A one-dimensional cluster ABC with contact forces

The real line holds one particle A of mass 1, one particle B of mass 2 and one particle C of mass 3. H = Σpᵢ²/2mᵢ + Σgᵢⱼδ(xᵢ − xⱼ) over three pairs (ħ = 1), where g(AB) = −3, g(AC) = −2 and g(BC) = −2. Is ABC stable, and where is the bottom E of its spectrum?

Decimal bounds, including those on the margin of stability, are rounded outwards (lower ones down, upper ones up). Percentages come from the printed bounds.

A pair of reduced mass μ has the cusp exp(−κ|x|), with κ = −μg: κ(AB) = 3 × 2/3 = 2, κ(AC) = 2 × 3/4 = 3/2 and κ(BC) = 2 × 6/5 = 12/5. So AB is bound at −½ × 2 × 3 = −3, AC is bound at −½ × 3/2 × 2 = −3/2 and BC is bound at −½ × 12/5 × 2 = −12/5.

Hall–Post: the internal kinetic energy is the sum of the pairs' relative ones with weights (mᵢ + mⱼ)/6, and each weight divides that pair's energy. That gives E ≥ −3/(1/2) − (3/2)/(2/3) − (12/5)/(5/6) = −1113/100 = −11.1300.

Barta: E is at least the least Hψ/ψ of any positive ψ. The product ψ of the three cusps cancels every δ, and decays in each gap at the rate a = Σκ of the pairs spanning it. With vᵢ = −∂ᵢ ln ψ/mᵢ, the three orderings up to reflection have
ordering | a | v | Hψ/ψ = −Σ½mv² | probability
ABC | 7/2, 39/10 | −7/2, −1/5, 13/10 | −49/8 − 1/25 − 507/200 = −87/10 | 22/59
ACB | 7/2, 22/5 | −7/2, −3/10, 11/5 | −49/8 − 27/200 − 121/25 = −111/10 | 39/118
BAC | 22/5, 39/10 | −11/5, 1/2, 13/10 | −121/25 − 1/8 − 507/200 = −15/2 | 35/118
The least value, in ACB, proves E ≥ −111/10 = −11.1000. The probabilities go as 1/Πa, and averaging gives E ≤ −5391/590 ≤ −9.1372.

The v need not be a gradient. Squaring ∂ᵢ + mᵢvᵢ proves E ≥ −max Σ½mv² whenever the separation speeds of two neighbours, before and after their exchange, add up to at least −2g: 6 for AB, 4 for AC and 4 for BC. The optimum rounds to this, with v reversed and negated in mirror images.
ordering | v | Σ½mv²
ABC | −3.53, −0.31, 1.39 | 9.2247
ACB | −3.17, −0.29, 2.01 | 9.1907
BAC | −2.41, 0.37, 1.49 | 9.2067
In ACB, for instance, AC has 2.88 + 1.12 = 4 with CAB and CB has 2.3 + 1.7 = 4 with ABC. Hence E ≥ −9.2247.

For an upper bound, let the rate in a gap depend freely on the two groups that it separates: a = 3.4 for A–BC, 4.4 for B–AC and 4.1 for C–AB.
ordering | probability, rounded to sum to 1 | v | Σ½mv² | contacts Σga
ABC | 0.3698 | −3.4, −0.35, 41/30 | 8.704 | −10.2 − 8.2 = −18.4
ACB | 0.3445 | −3.4, −1/3, 2.2 | 10.79 | −6.8 − 8.8 = −15.6
BAC | 0.2857 | −2.2, 0.3, 41/30 | 7.687 | −13.2 − 8.2 = −21.4
The unrounded entries give E ≤ −9.1614, and sums of 3, 8 and 24 such functions give −9.1677, −9.1773 and −9.1793 (0.59 s).

Against E ≤ −9.1793, relative gaps are 21% for Hall–Post, 21% for Barta and 0.31% for the unrounded v, whose bound is −9.2073 (8 ms). Uncertified, the optimum's multipliers (and the trial state) give probability 0.362 (0.366) to ABC, 0.373 (0.356) to ACB and 0.265 (0.278) to BAC, while ⟨δ⟩ is 2.56 (2.53) for AB, 2.36 (2.35) for AC and 3.01 (3.03) for BC.

Thresholds are −3 for C + AB, −12/5 for A + BC and −3/2 for B + AC. So ABC is stable, by at least 6.1793 and at most 6.2073, against C + AB.